A Delsarte–Yudin test of the harmonic frame {0, 1, 2, 5, 7} modulo 10 as a ground state of 1/r⁶ on ℂP⁴

N = 10 pure states of a system with 5 levels act as classical particles. Unit vectors x and y have the distance r = √(1 − |⟨x,y⟩|²). The energy E sums 1/r⁶ over all 45 pairs, and E₀ is its minimum. The candidate is the states with amplitudes ω^(ja)/√5, where ω = exp(2πi/10), a runs over 0, 1, 2, 5, 7, and j = 0, …, 9.

Bounds are rounded outwards (lower ones down, upper ones up). Unlike other decimals, differences from a bound (also as percentages) use its printed value.

Among the a, the differences 1, 2, …, 5 modulo 10 occur 2, 2, 2, 2, 4 times. So |Σ ω^(ja)|² = 1, 5, 1, 5, 1 for j = 1, …, 5, and dividing by 25 gives the squared overlaps.

With t = |⟨x,y⟩|², a pair has f(t) = 1/(1 − t)³. The zonal polynomials of ℂP⁴ are P₁ = (5t − 1)/4, P₂ = (21t² − 12t + 1)/10, P₃ = (84t³ − 84t² + 21t − 1)/20, … Decimals are calculated from unrounded values, and then rounded.
t | partners n | f | P₁ | P₂ | P₃
1/25 | 5 | 15625/13824 | −1/5 | 173/3125 | −1129/78125
1/5 | 4 | 125/64 | 0 | −7/125 | 16/625
So E/N = ½ Σ n f = 186125/27648. The candidate's structure factors S_k = 1 + Σ n P_k are S₁ = 0, S₂ = 658/625, S₃ = 16096/15625, so it's a 1-design. Any configuration's S_k are sums of squares, and for h = Σ c_k P_k,
2E/N = 10c₀ − h(1) + Σ n (f − h) + Σ_(k≥1) c_k S_k.
A bound needs h ≤ f and c₁, c₂, … ≥ 0.

Interpolating f at its own 1/25, 1/25, 1/5, 1/5 gives Newton coefficients 15625/13824, 390625/110592, 10.067, 22.297, and h = 2.5138 + 9.9767 P₁ + 12.438 P₂ + 5.3087 P₃. It proves E₀/N ≥ −2.550, and misses the candidate by (c₂S₂ + c₃S₃)/2 ≈ 9.28.

With S₁ = 0 the 9 partners have the mean t = 1/9, so Jensen's inequality suggests a tangent there. At t = 1/9, f = 729/512 and f′ = 19683/4096, so the tangent is h = 9477/5120 + (19683/5120) P₁. The slack f − h = (81/4096)(t − 1/9)²(451 − 630t + 243t²)/(1 − t)³ is nonnegative on [0, 1). Hence E₀/N ≥ (10c₀ − h(1))/2 = (10 × 9477/5120 − 729/128)/2, and
6.407 ≤ E₀/N ≤ 6.732.

These bounds differ by 0.325, which is 4.8% of the upper bound. Of the slack, 37.1% comes from t = 1/25 and 62.9% from t = 1/5. The candidate is not a ground state: numerical descent reaches a verified E/N ≤ 6.408, which is below the candidate's E/N by 0.324, or over 99% of the gap. So 6.407 ≤ E₀/N ≤ 6.408.